Gap of an XYZ ferromagnet at its factorizing field on the square–octagon lattice

Spins ½ sit on the square–octagon lattice (each site has 2 square bonds and 1 linking bond). H sums a term h over the bonds: P + (2/3)Q on square bonds and 2P + 2Q on linking bonds, where P projects on |↑↑⟩ − 2|↓↓⟩ and Q on the singlet. Bound the least nonzero level Δ in the limit of large tori.

All bounds are rounded outwards (lower ones down, upper ones up). The percentage width comes from the printed bounds.

In Pauli matrices, h = 5/12 − (11/30)XX′ + (1/30)YY′ + (1/12)ZZ′ − (3/20)(Z + Z′) on square bonds and h = 1 − (9/10)XX′ − (1/10)YY′ − (3/10)(Z + Z′) on linking bonds. The two uniform products of |↑⟩ ± (√2/2)|↓⟩ have zero energy, and overlap by 1/3 per site.

Upper bounds. Call one ground state's spin 0 and the orthogonal spin 1. Then h on square bonds gives 01 the energy 11/15 and 11 the energy 1/5, with amplitude 1/15 for 01 ↔ 10 and −√2/5 for 01 ↔ 11; h on linking bonds gives 01 the energy 9/5 and 11 the energy 2/5, with amplitude −1/5 for 01 ↔ 10 and −2√2/5 for 01 ↔ 11. Waves of a few flips become orthogonal to both ground states on large tori. One flip spread evenly over all sites costs 2 × 4/5 + 1 × 8/5 = 16/5. The normalized uniform waves of one flip, two on square bonds and two on linking bonds have the matrix [[16/5,−2√2/5,−4/5], [−2√2/5,79/15,0], [−4/5,0,10/3]], whose lowest level gives Δ ≤ 2.41. The best one-flip Bloch wave found gives Δ ≤ 2.94. Bloch waves of all configurations within 1, 2 moves of one flip (10, 32 per cell, 0.05 s) give 2.31, 2.27, and 58.3% of the best one's weight is on single flips. Allowing up to 5 moves gains nothing in the first 3 digits.

Lower bounds come from H² ≥ γH. In H², products of disjoint bonds are ≥ 0, and adjacent ones obey {h,h′} ≥ −c(h + h′), with c set by the worse parity sector of three spins:
linking then square, on ↑↑↑, ↓↓↑, ↓↑↓, ↑↓↓: h + h′ = [[9,−12,0,−6], [−12,29,−5,0], [0,−5,20,−15], [−6,0,−15,27]]/15, {h,h′} = [[12,−32,50,−42], [−32,80,−65,49], [50,−65,50,−85], [−42,49,−85,120]]/75, c = 0.4108 ≤ 0.411
square then square, on ↓↑↑, ↑↓↑, ↑↑↓, ↓↓↓: h + h′ = [[8,−5,0,−6], [−5,10,−5,0], [0,−5,8,−6], [−6,0,−6,24]]/15, {h,h′} = [[30,−40,61,−102], [−40,50,−40,60], [61,−40,30,−102], [−102,60,−102,288]]/225, c = 31/120
Also (2/3)h ≤ h² ≤ h on square bonds and h² = 2h on linking bonds. So the weakest bonds, the square ones, are left with γ = 2/3 − 2 × 0.411 − 2 × 31/120 ≈ −0.67, which proves nothing.

Knabe's argument squares the star of bonds at each site, which counts each adjacent pair once and each h² twice. The star of 3 has gap (55 − 3√145)/30 ≥ 0.629. Then the weakest bonds, the linking ones, are left with γ = 0.629 + 0.629 − 2 ≈ −0.74, which proves nothing.
The squares of bonds have gap ≥ 1.038 (a root of 75x³ − 525x² + 1096x − 656). Square each instead, correct the count of h², and pay c for the adjacent pairs left over. Then the weakest bonds, the square ones, are left with γ = 1 × 1.038 − 2 × 0.411, and Δ ≥ 0.216.

A semidefinite program instead splits H² − γH, sharing out its nearby products and each P and Q among clusters so that every cluster's operator is ≥ 0:
clusters added | shapes so far | unknown weights | Δ ≥ | seconds
three connected sites | 2 | 6 | fails (≈ −0.27) | 0.02
a site with its neighbours and all their mutual bonds | 3 | 12 | 0.397 | 0.04
loops of 4 and 8 sites | 5 | 26 | 1.14 | 0.8
all connected sets of 4 | 8 | 47 | 1.14 | 0.8
all connected sets of 5 | 15 | 133 | 1.21 | 0.9
Without the products of disjoint bonds, the last row would give 0.449.

So 1.21 ≤ Δ ≤ 2.27, a width of 47% of the upper bound.